Bottom of the lowest band, from local energies, in an oblique lattice with plane group p2

A particle in the infinite continuum has H = −∇² + V, where

V = −0.2 C₁ − 0.1 C₂ + 0.05 C₃
C₁ = cos x
C₂ = cos y
C₃ = cos(x + y)

The coordinates are the phases bᵢ·r of the cell's reciprocal basis, so ∇² = ∂x² + 0.5∂x∂y + 1.5∂y², with energies in units of ħ²b₁²/2m. Reciprocal vectors G = (h, j) have integer entries, and |G|² = h² + 0.5hj + 1.5j². Bound the least energy E₀, which is measured from V's mean.

Bounds are rounded outwards (lower ones down, upper ones up). Percentages come from the printed numbers.

Term by term V ≥ −(0.2×1 + 0.1×1 + 0.05×1) = −0.35, and subdividing the cell proves V ≥ v = −0.251. To improve on E₀ ≥ −0.251, write H = (∇ + ∇S)†·(∇ + ∇S) + ε, with S real and periodic. Here ε = V + ∇²S − |∇S|² is the local energy of exp(−S). The first term is nonnegative and annihilates exp(−S), so min ε ≤ E₀ ≤ max ε (Barta).

Build S from C₁, C₂ and C₃. Each symmetrized wave C below has −∇²C = tC, so its coefficient in ∇Cᵢ·∇Cⱼ is that in CᵢCⱼ times (tᵢ + tⱼ − t)/2.

wave | t | size at most
C₁ | 1 | 1
C₂ | 1.5 | 1
C₃ | 3 | 1
C₄ = cos(x − y) | 2 | 1
C₅ = cos 2x | 4 | 1
C₆ = cos 2y | 6 | 1
C₇ = cos(2x + y) | 6.5 | 1
C₈ = cos(x + 2y) | 8 | 1
C₉ = cos(2x + 2y) | 12 | 1

C₁² = 1/2 + (1/2) C₅, so |∇C₁|² = 1/2 − (1/2) C₅
C₁C₂ = (1/2) C₄ + (1/2) C₃, so ∇C₁·∇C₂ = (1/8) C₄ − (1/8) C₃
C₁C₃ = (1/2) C₂ + (1/2) C₇, so ∇C₁·∇C₃ = (5/8) C₂ − (5/8) C₇
C₂² = 1/2 + (1/2) C₆, so |∇C₂|² = 3/4 − (3/4) C₆
C₂C₃ = (1/2) C₁ + (1/2) C₈, so ∇C₂·∇C₃ = (7/8) C₁ − (7/8) C₈
C₃² = 1/2 + (1/2) C₉, so |∇C₃|² = 3/2 − (3/2) C₉

For S = s₁C₁ + s₂C₂ + s₃C₃, ε has mean −0.5 s₁² − 0.75 s₂² − 1.5 s₃², and its terms include C₁ times −0.2 − s₁ − 1.75 s₂s₃, C₂ times −0.1 − 1.5 s₂ − 1.25 s₁s₃ and C₃ times 0.05 − 3 s₃ + 0.25 s₁s₂.

The coefficients −0.2, −1/15 and 1/60 would make ∇²S cancel V. Tuned for a term-by-term estimate, S = −0.2 C₁ − 0.064 C₂ + 0.018 C₃ gives
ε = −0.023558 + 0.002016 C₁ + 0.0005 C₂ − 0.0008 C₃ − 0.0032 C₄ + 0.02 C₅ + 0.003072 C₆ − 0.0045 C₇ − 0.002016 C₈ + 0.000486 C₉.
The waves add up to at most 0.03659 in size, so E₀ ≥ −0.0602.

Tuned for the true minimum, S = −0.18 C₁ − 0.062 C₂ + 0.018 C₃ gives
ε = −0.019569 − 0.018047 C₁ − 0.00295 C₂ − 0.00121 C₃ − 0.00279 C₄ + 0.0162 C₅ + 0.002883 C₆ − 0.00405 C₇ − 0.001953 C₈ + 0.000486 C₉.
At (π/2, π/2), ε ≈ −0.0397, and subdivision proves −0.0422 ≤ ε ≤ 0.024 everywhere.

Since min ε is concave in S, it can be maximized numerically, and then proved by subdivision. The listed waves join S in order of their terms' sizes in the last ε above. The shortfall is measured from the upper end of −0.02282925 ≤ E₀ ≤ −0.02282924, which Ritz's method and a Schur complement give in 448 fully symmetric functions (the ground state is positive, so it has that symmetry).

waves in S | rounded coefficients of C₁, C₂, C₃ | E₀ ≥ | relative shortfall | time
C₁, C₂ and C₃ | −0.18, −0.062, 0.018 | −0.0415 | 82% | 39 ms
+ C₅, C₇ | −0.19, −0.064, 0.018 | −0.0283 | 24% | 55 ms
+ C₄, C₆, C₈, C₉ | −0.19, −0.064, 0.018 | −0.0247 | 8.2% | 51 ms
+ 9 more from the previous row's ε | −0.20, −0.064, 0.018 | −0.022906 | 0.34% | 0.2 s
+ 18 more from the previous row's ε | −0.20, −0.064, 0.018 | −0.02282995 | 0.0031% | 0.4 s

Add one wave to C₁, C₂ and C₃ and optimize again. C₄ with a rounded coefficient of −0.0063 gives E₀ ≥ −0.0409 (removing 3.2% of the shortfall), C₅ with 0.0039 gives −0.0333 (44%), C₆ with 0.00031 gives −0.0409 (3.2%) and C₉ with −0.00020 gives −0.0397 (9.6%). C₇ and C₈ each remove little or nothing.

Second-order perturbation theory gives −0.2²×(1/2)/1 − 0.1²×(1/2)/1.5 − 0.05²×(1/2)/3 ≈ −0.02375, which is provably too low, by about 4.0% of |E₀|.